Ground-state bootstrap of a soft mode with two components

On the whole of ℝ², with ħ = 1, H = ½(p_x² + p_y²) + V and
  V = −(x² + y²) + (x² + y²)² + 0.5x²y² − 0.5(x + y) + xy.
Bound the ground energy E₀ on both sides.

Bounds, including derived ones, are rounded outwards (lower ones down, upper ones up). Widths and growth factors come from the printed numbers, and keep two significant digits.

Expanded, V = x⁴ + 2.5x²y² + y⁴ − x² + xy − y² − 0.5x − 0.5y. The ground state is invariant under (x, y) → (y, x). The partial derivatives of V are
  V_x = 4x³ + 5xy² − 2x + y − 0.5
  V_y = 5x²y + 4y³ + x − 2y − 0.5
Stationarity, ⟨[H, O]⟩ = 0, gives
  O = xp_x: ⟨p_x²⟩ = 4⟨x⁴⟩ + 5⟨x²y²⟩ − 2⟨x²⟩ + ⟨xy⟩ − 0.5⟨x⟩
  O = p_x: 4⟨x³⟩ + 5⟨xy²⟩ − 2⟨x⟩ + ⟨y⟩ − 0.5 = 0
So E₀ = ⟨ε⟩, with ε = 3x⁴ + 7.5x²y² + 3y⁴ − 2x² + 2xy − 2y² − 0.75x − 0.75y.

Every state has ⟨O†O⟩ ≥ 0, and the ground state also has ⟨O†[H, O]⟩ ≥ 0, as O cannot lower its energy. For O = ∂_x + W, with a polynomial W, these are ⟨P⟩ ≥ 0 and ⟨N⟩ ≥ 0, where
  P = xV_x + W² − W_x, N = ½V_xx − 2WV_x + 0.5|∇W|², and likewise in the other variables.

From below:
  O = ∂_x − 0.3 + 1.2x + 0.3y + 0.2x² + 0.1xy + 0.2y²: P₁ = 4.04x⁴ + 0.04x³y + 5.09x²y² + 0.04xy³ + 0.04y⁴ + 0.48x³ + 0.36x²y + 0.54xy² + 0.12y³ − 0.68x² + 1.66xy − 0.03y² − 1.62x − 0.28y − 1.11
  O = ∂_y − 0.3 + 0.3x + 1.2y + 0.2x² + 0.1xy + 0.2y²: P₂ = 0.04x⁴ + 0.04x³y + 5.09x²y² + 0.04xy³ + 4.04y⁴ + 0.12x³ + 0.54x²y + 0.36xy² + 0.48y³ − 0.03x² + 1.66xy − 0.68y² − 0.28x − 1.62y − 1.11
  ε − 0.5P₁ − 0.5P₂ = 0.96x⁴ − 0.04x³y + 2.41x²y² − 0.04xy³ + 0.96y⁴ − 0.3x³ − 0.45x²y − 0.45xy² − 0.3y³ − 1.645x² + 0.34xy − 1.645y² + 0.2x + 0.2y + 1.11
This equals 0.3 + vᵀGv, where the positive pivots of G's Gaussian elimination show that it is a sum of squares:
  v = (y², xy, x², y, x, 1), G = [0.96, −0.02, 0.94, −0.15, −0.14, −0.85; −0.02, 0.53, −0.02, −0.085, −0.088, 0.13; 0.94, −0.02, 0.96, −0.137, −0.15, −0.85; −0.15, −0.085, −0.137, 0.055, 0.04, 0.1; −0.14, −0.088, −0.15, 0.04, 0.055, 0.1; −0.85, 0.13, −0.85, 0.1, 0.1, 0.81], pivots ≈ 0.96, 0.53, 0.040, 0.014, 0.012, 0.016
Hence E₀ ≥ 0.3.

From above:
  O = ∂_x + 2.6x + 0.2y: N₃ = −20.8x⁴ − 1.6x³y − 26x²y² − 2xy³ + 16.4x² − 4.4xy + 2.1y² + 2.6x + 0.2y + 2.4
  O = ∂_y + 0.2x + 2.6y: N₄ = −2x³y − 26x²y² − 1.6xy³ − 20.8y⁴ + 2.1x² − 4.4xy + 16.4y² + 0.2x + 2.6y + 2.4
  −ε − 0.18N₃ − 0.18N₄ − 0.08V_x − 0.08V_y = 0.744x⁴ + 0.648x³y + 1.86x²y² + 0.648xy³ + 0.744y⁴ − 0.32x³ − 0.4x²y − 0.4xy² − 0.32y³ − 1.33x² − 0.416xy − 1.33y² + 0.326x + 0.326y − 0.784
This equals −1.46 + vᵀGv:
  v = (y², xy, x², y, x, 1), G = [0.744, 0.324, 0.73, −0.16, −0.16, −0.69; 0.324, 0.4, 0.324, −0.04, −0.036, −0.25; 0.73, 0.324, 0.744, −0.164, −0.16, −0.69; −0.16, −0.04, −0.164, 0.05, 0.042, 0.163; −0.16, −0.036, −0.16, 0.042, 0.05, 0.163; −0.69, −0.25, −0.69, 0.163, 0.163, 0.676], pivots ≈ 0.74, 0.26, 0.028, 0.010, 0.010, 0.014
Hence E₀ ≤ 1.46.

Give weight 1 to x and y and weight 2 to each momentum. Both conditions, for all O up to a total weight, and stationarity, for products of two such O, form a semidefinite program in the moments. Its least and greatest ⟨H⟩ bound E₀, and its duals are checked exactly. The width between the bounds is relative to the zero-point energy, E₀ − min V ≈ 1.51.

constraints | free moments | lower | upper | width | seconds
⟨V⟩ with position moments only | 8 | −0.6657 | none | — | 0.02
weight 2, without ⟨O†[H, O]⟩ ≥ 0 | 7 | 0.34 | none | — | 0.02
weight 2 (8 operators) | 10 | 0.34 | 1.40 | 0.70 | 0.04
weight 3 (16 operators) | 20 | 0.838 | 0.96 | 0.081 | 0.08
weight 4 (30 operators) | 30 | 0.849080 | 0.8516 | 0.0017 | 0.2
weight 5 (50 operators) | 48 | 0.84915323 | 0.8491631 | 6.5×10⁻⁶ | 0.7
weight 6 (80 operators) | 65 | 0.84915352 | 0.84915358 | 4.0×10⁻⁸ | 3

Trial states give E₀ ≤ 0.896 (Hartree product) and E₀ ≤ 0.84915354 (44 oscillator states a variable). The bootstrap's upper bound passes the first at weight 4.

With constraints left out at weight 4, each bound's distance from the opposite end of the best interval, [0.84915352, 0.84915354], grows by the factor in brackets:

restriction | lower | upper
momenta appear in no product | 0.826 (×310) | 1.38 (×220)
no product of two momenta | 0.84853 (×8.5) | 0.8531 (×1.6)
no O above weight 2 mixes variables | 0.821 (×380) | 0.97 (×49)
⟨O†[H, O]⟩ ≥ 0 only to weight 3, stationarity kept | 0.8398 (×130) | 0.96 (×45)
⟨O†O⟩ only to weight 3 | 0.8418 (×100) | 0.895 (×19)

The same constraints bound other means. The further columns are uncertified.

mean of | certified at weight 4 | a loose optimum at weight 2, without ⟨O†[H, O]⟩ ≥ 0 | Hartree product state
x | [0.14504, 0.14604] | 0.095 | 0.13
x² | [0.3315, 0.3328] | 0.45 | 0.32
xy | [−0.0293, −0.0277] | −0.13 | 0.018
x⁴ | [0.2898, 0.2914] | 0.40 | 0.26
p_x² | [0.8696, 0.8716] | 0.62 | 0.87

The covariance of x and y is in [−0.0507, −0.0487], so they are anticorrelated. O = x − y − 0.03x² + 0.03y² − 0.08x³ + 0.13x²y − 0.13xy² + 0.08y³ has zero mean, ⟨O[H, O]⟩ ≤ 0.7651 and ⟨O²⟩ ≥ 0.5614, so E₁ − E₀ ≤ 1.363 (diagonalization gives 1.350). The harmonic approximation min V + ½Σω, with min V ≈ −0.666 and ω ≈ 1.32, 2.51, gives 1.249, which is provably too high.